Pairing of 8 active spin-½ fermions in an evenly spaced ladder of 4-fold levels: quasi-spin bounds

The model keeps seven levels at ε = 0, 1, 2, 3, 4, 5, 6 (in model units), with room for Ω = 2, 2, 2, 2, 2, 2, 2 time-reversed pairs. All 8 spin-½ fermions are paired (seniority 0). With p_j pairs in level j, and S₊ = Σ S_j₊ creating a pair in any state,
H = 2 p₂ + 4 p₃ + 6 p₄ + 8 p₅ + 10 p₆ + 12 p₇ − G S₊S₋, G = 0.6.
Bound the lowest energy E in this sector.

Bounds are rounded outwards (lower ones down, upper ones up), and the terms that go into them to the safe side. Gaps come from the printed numbers, unless stated otherwise.

The levels are quasi-spins 1, 1, 1, 1, 1, 1, 1, with S_j₊S_j₋ = p_j(Ω_j − p_j + 1). The Fermi sea p = (2, 2, 0, 0, 0, 0, 0) gives E ≤ 4 − 0.6·(2·1 + 2·1) = 1.6. The total quasi-spin is ≤ 7, so its Casimir gives S₊S₋ ≤ 4·11 = 44 and E ≥ 4 − 0.6·44 = −22.4. The state φ that attains 44 fills each level to 2/7, and has energy (2/7)·84 − 26.4 ≤ −2.40.

Pair vibrations (RPA). Close the lowest two levels, with four pairs and energy 4. Let b = S_j₋/√Ω_j above and S_j₊/√Ω_j below. Then b†b is at most the number of excitations and [b, b†] ≤ 1, so Bogoliubov's sum of squares for true bosons, if stable, still bounds H from below. Give the bosons the coupling 0.16, and bound the other 0.44 of G by the Casimir. The modes solve
2/z + 2/(z − 2) + 2/(4 − z) + 2/(6 − z) + 2/(8 − z) + 2/(10 − z) + 2/(12 − z) = 1/0.16.
At z = 2.934 the left side is at most 0.68167 + 2.14133 + 1.87618 + 0.65232 + 0.39479 + 0.28305 + 0.22061 < 1/0.16, so this chemical potential is stable, and the roots below that are ≤ 0.339 and 2.934. Their shifts from the closed levels give the zero-point energy, so E ≥ 4 − (0.339 − 0) − (2.934 − 2) − 0.44·44 ≥ −16.64.

Cauchy–Schwarz. With weights w = 0.2, 0.198, 0.178, 0.137, 0.112, 0.094, 0.081 of sum 1, S₊S₋ ≤ Σ S_j₊S_j₋/w_j, so H ≥ Σ f_j(p_j) with convex f_j:
f₁ = −(0.6/0.2) p(3 − p), increments −6.00, 0
f₂ = 2 p − (0.6/0.198) p(3 − p), increments −4.06, 2.00
f₃ = 4 p − (0.6/0.178) p(3 − p), increments −2.74, 4.00
f₄ = 6 p − (0.6/0.137) p(3 − p), increments −2.76, 6.00
f₅ = 8 p − (0.6/0.112) p(3 − p), increments −2.71, 8.00
f₆ = 10 p − (0.6/0.094) p(3 − p), increments −2.77, 10.00
f₇ = 12 p − (0.6/0.081) p(3 − p), increments −2.81, 12.00
The 4 smallest increments end at −2.77 (next: −2.76) and give p = (1, 1, 0, 0, 0, 1, 1), so E ≥ −6 − 4.061 + 0 + 0 + 0 − 2.766 − 2.815 ≥ −15.65.

Two-level pieces. Write H as a sum of six pieces, each with one step of the spectrum and a share of G, so that E is at least the sum of their minima. With q pairs above level k, a piece is tridiagonal in q, for two quasi-spins that Perron–Frobenius makes maximal.
k | piece | quasi-spins | q | lowest ≥
1 | 2 q − 0.114 S₊S₋ | 1, 6 | 2 to 4 | 0.693
2 | 2 q − 0.15 S₊S₋ | 2, 5 | 0 to 4 | −2.284
3 | 2 q − 0.15 S₊S₋ | 3, 4 | 0 to 4 | −3.483
4 | 2 q − 0.114 S₊S₋ | 4, 3 | 0 to 4 | −3.135
5 | 2 q − 0.066 S₊S₋ | 5, 2 | 0 to 4 | −2.082
6 | 2 q − 0.006 S₊S₋ | 6, 1 | 0 to 2 | −0.218
Piece 1 has diagonal (1.264, 2.352, 3.896) and off-diagonal −0.114·(√60, √72). Shifted by −0.693, its pivots are 0.571, 0.293, 0.014 > 0.
Piece 2 has diagonal (−0.6, −0.4, 0.4, 1.8, 3.8) and off-diagonal −0.15·(√40, √108, 12, √112). Shifted by 2.284, its pivots are 1.68, 1.35, 0.883, 0.416, 0.032 > 0.
Piece 6 has diagonal (−0.216, 1.808, 3.856) and off-diagonal −0.006·(√72, √60). Shifted by 0.218, its pivots are 0.00200, 0.730, 4.1 > 0.
Summing all six, E ≥ −10.51.

Barta. No off-diagonal element of H is positive, so E is at least the least local energy Hψ/ψ of any ψ > 0. With the amplitude Π x_j^p_j on each placement of the 4 pairs, Hψ/ψ = Σ 2ε_j p_j − G[4 + (Σ p_j/x_j)(Σ (Ω_j − p_j) x_j)]. For x = 1, 0.773, 0.549, 0.444, 0.369, 0.318, 0.277, the five lowest of the 161 fillings p and the highest are
(0, 0, 0, 0, 0, 2, 2): 44 − 0.6·(4 + 13.51·6.27) ≥ −9.23
(0, 0, 0, 0, 1, 1, 2): 42 − 0.6·(4 + 13.075·6.219) ≥ −9.19
(0, 0, 0, 0, 2, 0, 2): 40 − 0.6·(4 + 12.6403·6.168) ≥ −9.18
(2, 2, 0, 0, 0, 0, 0): 4 − 0.6·(4 + 4.588·3.914) ≥ −9.18
(2, 0, 2, 0, 0, 0, 0): 8 − 0.6·(4 + 5.643·4.362) ≥ −9.17
(2, 0, 0, 0, 0, 0, 2): 24 − 0.6·(4 + 9.221·4.906) ≥ −5.55
So E ≥ −9.23.

The projected BCS state (S₁₊ + 0.75 S₂₊ + 0.56 S₃₊ + 0.43 S₄₊ + 0.34 S₅₊ + 0.29 S₆₊ + 0.24 S₇₊)⁴|0⟩/4! has a squared norm of about 7.72, the t⁴ coefficient of (1 + t)² (1 + 0.5625 t)² (1 + 0.3136 t)² (1 + 0.1849 t)² (1 + 0.1156 t)² (1 + 0.0841 t)² (1 + 0.0576 t)². It has ⟨p⟩ ≈ 1.28, 0.972, 0.659, 0.433, 0.287, 0.215, 0.150 and, from unrounded values, Σ 2ε_j⟨p_j⟩ ≤ 13.4241 and ⟨S₊S₋⟩ ≥ 35.6349, so E ≤ 13.4241 − 0.6·35.6349 ≤ −7.956. Barta's least and greatest local energies Hψ/ψ for a converged ψ > 0 (161 components, 40 ms) give −7.972 ≤ E ≤ −7.971, with ⟨p⟩ ≈ 1.29, 0.975, 0.656, 0.430, 0.292, 0.207, 0.153. That upper bound is a gain of 9.571 on the sea, of which this projected state misses 0.16%.

The column G = 0.6 gives the gap from each lower bound above to −7.971, as a share of that gain. The other two use their own gains, and retuned, unrounded bounds.
method | G = 0.15 | G = 0.6 | G = 2.4 | time
Casimir | 2164% | 151% | 24% | <1 ms
bosons | 50% | 91% | 16% | 0.2 s
Cauchy–Schwarz | 362% | 80% | 38% | 30 ms
two-level pieces | 296% | 27% | 1.2% | 0.2 s
Barta | 163% | 13% | 0.50% | 40 ms